Counting the bound states of a Morse-like well

A particle on the line has H = −d²/dx² + V with V = 9e^(−3x) − 2e^(−2x) − 4e^(−x) (ħ²/2m = 1). How many levels E₀ < E₁ < … lie below the continuum? Also enclose the highest of them.

Bounds are rounded outwards (lower ones down, upper ones up). Gaps and percentages come from the rounded numbers as printed.

Put y = e^(−x) > 0, so that y′ = −y and V = 9y³ − 2y² − 4y. The continuum starts at 0, which is also the min–max value of any level that doesn't exist.

The Morse potential V₀ = 9y² − 9y has levels eₙ = −(1 − n)² for n < 1, and a continuum from 0. Since
  V − V₀ = 9y³ − 11y² + 5y = 9y(y − 2/3)² + y² + y ≥ 0
min–max gives E₁ ≥ 0. So there is at most one level.

Take ψ = (1 + 4y)φ with φ = √y·e^(−4y), so that ψ′/φ = 16y² − 2y − 1/2. Averaging over the normalized φ², ⟨yⁿ⁺¹⟩/⟨yⁿ⟩ = (n + 1)/8, so ⟨y⟩ = 1/8, ⟨y²⟩ = 1/32, ⟨y³⟩ = 3/256, ⟨y⁴⟩ = 3/512 and ⟨y⁵⟩ = 15/4096. Then
  norm = ⟨16y² + 8y + 1⟩ = 1/2 + 1 + 1 = 5/2
  kinetic = ⟨256y⁴ − 64y³ − 12y² + 2y + 1/4⟩ = 3/2 − 3/4 − 3/8 + 1/4 + 1/4 = 7/8
  potential = ⟨144y⁵ + 40y⁴ − 71y³ − 34y² − 4y⟩ = 135/256 + 15/64 − 213/256 − 17/16 − 1/2 = −209/128
and E₀ ≤ (7/8 − 209/128)/(5/2) = −97/320 < −0.303. That is below 0, so the count is exactly one.

For real W(x), integrating ‖ψ′ + Wψ‖² by parts gives H = A†A + U, with A = d/dx + W and U = V + W′ − W². As A†A ≥ 0, E₀ ≥ inf U, and a number lies under U if the difference can be written with no negative term. With W = by + a, U = 9y³ − (b² + 2)y² − (2ab + b + 4)y − a², and inf U is largest near a = 0.678 and b = −2.53. For W = 7/10 − 13y/5,
  W′ = 13y/5 and W² = 169y²/25 − 91y/25 + 49/100
  U = 9y³ − 219y²/25 + 56y/25 − 49/100
  U + 1/2 = 9y³ − 219y²/25 + 56y/25 + 1/100 = 9y(y − 73/150)² + 271y/2500 + 1/100 ≥ 0
so E₀ ≥ −1/2 = −0.5.

So −0.500 ≤ E₀ ≤ −0.303, a gap of 65% of its binding energy. Numerically (uncertified) E₀ ≈ −0.3046. On the same scale the lower bound misses it by 64%, and the upper by 0.53%.